A correlation in the attractive lattice gas on a two-dimensional net with coordination 4 and 6

The infinite net has sites A, B and C in each cell (x,y). The bonds are A–A(1,0), A–C, A–C(0,−1), B–B(1,0), B–C, B–C(0,−1), C–C(1,0) and their translates, where a bare letter means cell 0. Each site holds n = 0 or 1 particles. The Boltzmann weight has a factor (5/2)^(nᵢnⱼ) for each bond and (1/5)^nᵢ for each site. Bound ⟨nᵢnⱼ⟩ on sites C and C(1,0), averaged over the lattice's symmetries, in any periodic Gibbs state.

Bounds are rounded outwards (lower ones down, upper ones up), and the gaps between them come from the printed numbers.

Averaging over lattice symmetries keeps a state Gibbs. In a Gibbs state any finite set of free sites has Boltzmann probabilities given its boundary (the Dobrushin–Lanford–Ruelle equations), but the boundary's distribution is unknown. So any quantity's average lies between its least and greatest conditional mean, and terms that average to zero by symmetry may be added to it first. The tables give these conditional means, with one boundary state for each distinct row of means, and in each ⟨X⟩ is the wanted average.

Let site 0 = C be free, with the boundary 1 = A, 2 = A(0,1), 3 = B, 4 = B(0,1), 5 = C(1,0), 6 = C(−1,0). Take X = (n₀n₅ + n₀n₆)/2, Y = n₀ and V = (n₅ + n₆)/2. By symmetry ⟨Y⟩ = ⟨V⟩.
boundary | odds 0:1 | X | Y | V | X + (1/2)(Y − V) | X + (Y − V)
000000 | 5:1 | 0 | 1/6 | 0 | 1/12 | 0.167
000001 | 2:1 | 1/6 | 1/3 | 1/2 | 1/12 | 0
000011 | 4:5 | 5/9 | 5/9 | 1 | 0.333 | 0.111
000100 | 2:1 | 0 | 1/3 | 0 | 0.167 | 0.333
000101 | 4:5 | 5/18 | 5/9 | 1/2 | 0.306 | 0.333
000111 | 8:25 | 25/33 | 25/33 | 1 | 0.636 | 0.515
001100 | 4:5 | 0 | 5/9 | 0 | 0.278 | 0.556
001101 | 8:25 | 25/66 | 25/33 | 1/2 | 0.508 | 0.636
001111 | 16:125 | 125/141 | 125/141 | 1 | 0.830 | 0.773
011100 | 8:25 | 0 | 25/33 | 0 | 0.379 | 0.758
011101 | 16:125 | 125/282 | 125/141 | 1/2 | 0.637 | 0.830
011111 | 32:625 | 625/657 | 625/657 | 1 | 0.927 | 0.903
111100 | 16:125 | 0 | 125/141 | 0 | 0.443 | 0.887
111101 | 32:625 | 0.4756 | 625/657 | 1/2 | 0.701 | 0.927
111111 | 64:3125 | 3125/3189 | 3125/3189 | 1 | 0.970 | 3061/3189
X + (1/2)(Y − V) is least at 000000 and 000001, so ⟨X⟩ ≥ 1/12. X + (Y − V) is greatest at 111111, so ⟨X⟩ ≤ 3061/3189.

Using every such identity gives a linear program for the boundary states' probabilities. Each row below adds one set of free sites, which replaces any that it contains. Gaps are relative to |⟨nᵢnⱼ⟩|, which is 0.889 at the last row's midpoint.
region added | unknowns | ⟨nᵢnⱼ⟩ ≥ | ⟨nᵢnⱼ⟩ ≤ | gap | time
each single site | 30 | 0.713 | 0.915 | 23% | 0.01 s
A, A(1,0) | 45 | 0.792 | 0.906 | 13% | 0.01 s
C(0,−1), A | 184 | 0.853 | 0.899 | 5.2% | 0.04 s
C, C(1,0) | 352 | 0.862 | 0.899 | 4.2% | 0.1 s
A, A(1,0), A(2,0) | 412 | 0.871 | 0.897 | 2.9% | 0.1 s
C(0,−1), A, B | 420 | 0.872 | 0.896 | 2.7% | 0.1 s
A, A(1,0), A(2,0), A(3,0) | 624 | 0.872 | 0.896 | 2.7% | 0.3 s
C(0,−1), A, B, A(1,0), B(1,0) | 1,032 | 0.883 | 0.895 | 1.3% | 2 s
C(−1,0), A, B, C, A(0,1), B(0,1) | 2,016 | 0.8849 | 0.8939 | 1.0% | 31 s
C(1,−1), A, B, A(1,0), B(1,0), A(2,0), B(2,0) | 2,064 | 0.8849 | 0.8938 | 1.0% | 48 s

In row 3, the range is [0.000, 0.977] from one region and its own symmetries alone, [0.712, 0.913] with identities between single sites and [0.844, 0.900] with those between pairs. Using translations as the only lattice symmetry gives [0.469, 0.936]. With the weight (5/2)^(nᵢnⱼ) changed to w^(nᵢnⱼ), row 3 gives [0.057, 0.076] at w = 4/3, [0.125, 0.202] at w = 5/3, [0.996, 0.997] at w = 4 and [0.999, 1.000] at w = 6.